28 + 4 unequal charges on the sphere S⁵ with the logarithmic repulsion −ln r

32 classical particles lie on the unit sphere in ℝ⁶: 28 of kind A with charge q = 1 and 4 of kind B with charge q = 3. A pair at chord distance r has the energy qq′ times −ln r. Enclose the lowest total energy E₀.

Bounds are rounded outwards (lower ones down, upper ones up). Unless stated otherwise, gaps come from the printed bounds.

With t = x·y = 1 − r²/2, two unit charges have f(t) = −½ ln(2 − 2t). The zonal polynomials of S⁵ are P₁ = t, P₂ = (6t² − 1)/5, P₃ = (8t³ − 3t)/5, P₄ = (80t⁴ − 48t² + 3)/35, … By the addition theorem, Σ_ij z_i z_j P_k(t_ij) ≥ 0 for any weights z.

First take z = q. Then any h = Σ c_k P_k ≤ f with c₁, c₂, … ≥ 0 gives E₀ ≥ [1600c₀ − 64h(1)]/2, as Σq = 40 and Σq² = 64. That is the Delsarte–Yudin problem for M = 25 equal particles. If their low multipoles vanished, a particle's partners would have Σ t^j = M⟨t^j⟩ − 1, with the uniform average ⟨t^j⟩, that is −1, 3.1667, −1, 0.5625, … The best h of degree m touches f at the nodes t of their Gauss or Radau rule, with weights w, and proves 32 Σ w f. The table uses the unrounded t and w.
m | t (w) | f(t) | lower bound
1 | −1/24 (24) | −0.3670 | −281.9
2 | −1 (2.98), 0.094 (21.02) | −0.6931, −0.2971 | −265.95
3 | −0.513 (8.88), 0.235 (15.12) | −0.5535, −0.2127 | −260.20

A single h touches f at the same t for all pairs, whatever their charges. Instead give pairs of the kinds a and b their own h_ab = c_ab + Σ G_k[a, b] P_k ≤ f. If the matrices G_k are positive semidefinite, each multipole term T_k = ½ Σ_ij q_i q_j G_k[a_i, a_j] P_k(t_ij) is nonnegative, and E is a constant plus Σ_pairs qq′(f − h_ab) + Σ T_k. A certificate of degree 4, checked in interval arithmetic, is
h_AA = −0.29818 + 0.572 P₁ + 0.2637 P₂ + 0.1238 P₃ + 0.0371 P₄
h_AB = −0.30503 + 0.5441 P₁ + 0.2111 P₂ + 0.0637 P₃ − 0.0001 P₄
h_BB = −0.31281 + 0.5176 P₁ + 0.169 P₂ + 0.0328 P₃ + 0.0001 P₄
The G_k pass an exact positivity test, with determinants 2.2×10⁻⁵, 2.1×10⁻⁶, 3.0×10⁻⁶, 3.7×10⁻⁶. The constant is qq′c_ab for each pair, less ½q² Σ_k G_k[a, a] for each particle:
E₀ ≥ 378 × (−0.29818) + 336 × (−0.30503) + 54 × (−0.31281) − 14 × 0.9966 − 18 × 0.7195 = −258.99726.

Semidefinite programs give the best certificates. The middle columns are the dual optimum's nearest shell with at least 0.05 partners, as t (partners), and are uncertified.
degree | A around A | A around B | B around B | lower bound | seconds
1 | −0.01 (27) | −0.064 (28) | −0.122 (3) | −281.7 | 0.07
2 | 0.148 (23.51) | 0.052 (24.3) | −0.052 (3) | −265.60 | 0.1
4 | 0.364 (13.94) | 0.156 (18.82) | −0.024 (3) | −258.980 | 0.2
5 | 0.364 (13.94) | 0.156 (18.82) | −0.024 (3) | −258.980 | 0.2
9 | 0.364 (13.94) | 0.156 (18.82) | −0.024 (3) | −258.980 | 0.5
16 | 0.364 (13.94) | 0.156 (18.82) | −0.024 (3) | −258.980 | 0.7

The best of 800 numerical descents has its nearest pairs in these ranges (up to four in a row).
pairs | t (partners) | energy of all such pairs
A around A | 0.52 to 0.17 (12.57), 0.08 (0.07), 0.01 (0.43), −0.05 to −0.57 (12.79) | −117.422
A around B | 0.26 to 0.07 (18.25), −0.13 (0.75), −0.29 (1.5), −0.4 (0.5) | −120.459
B around B | −0.06 to −0.1 (3) | −20.814
So −258.980 ≤ E₀ ≤ −258.695. Relative to the correlation energy (the 34.70 saved over random positions), the gap is 4.3% with a single h of degree 3, and with matrices 66% at degree 1, 20% at 2, 0.82% at 4, 0.82% at 5, 0.82% at 9 and 0.82% at 16.

From unrounded values, the last gap comes from f − h on AA pairs (52%), f − h on AB pairs (26%), T₄ (13%), T₃ (6%) and other terms, each no larger (3% in all). In the degree-16 certificate, the top eigenvectors of G₁, G₂, …, times the charges, weight a B 2.85, 2.4, 1.54, −0.01 times as much as an A, against the charge ratio 3.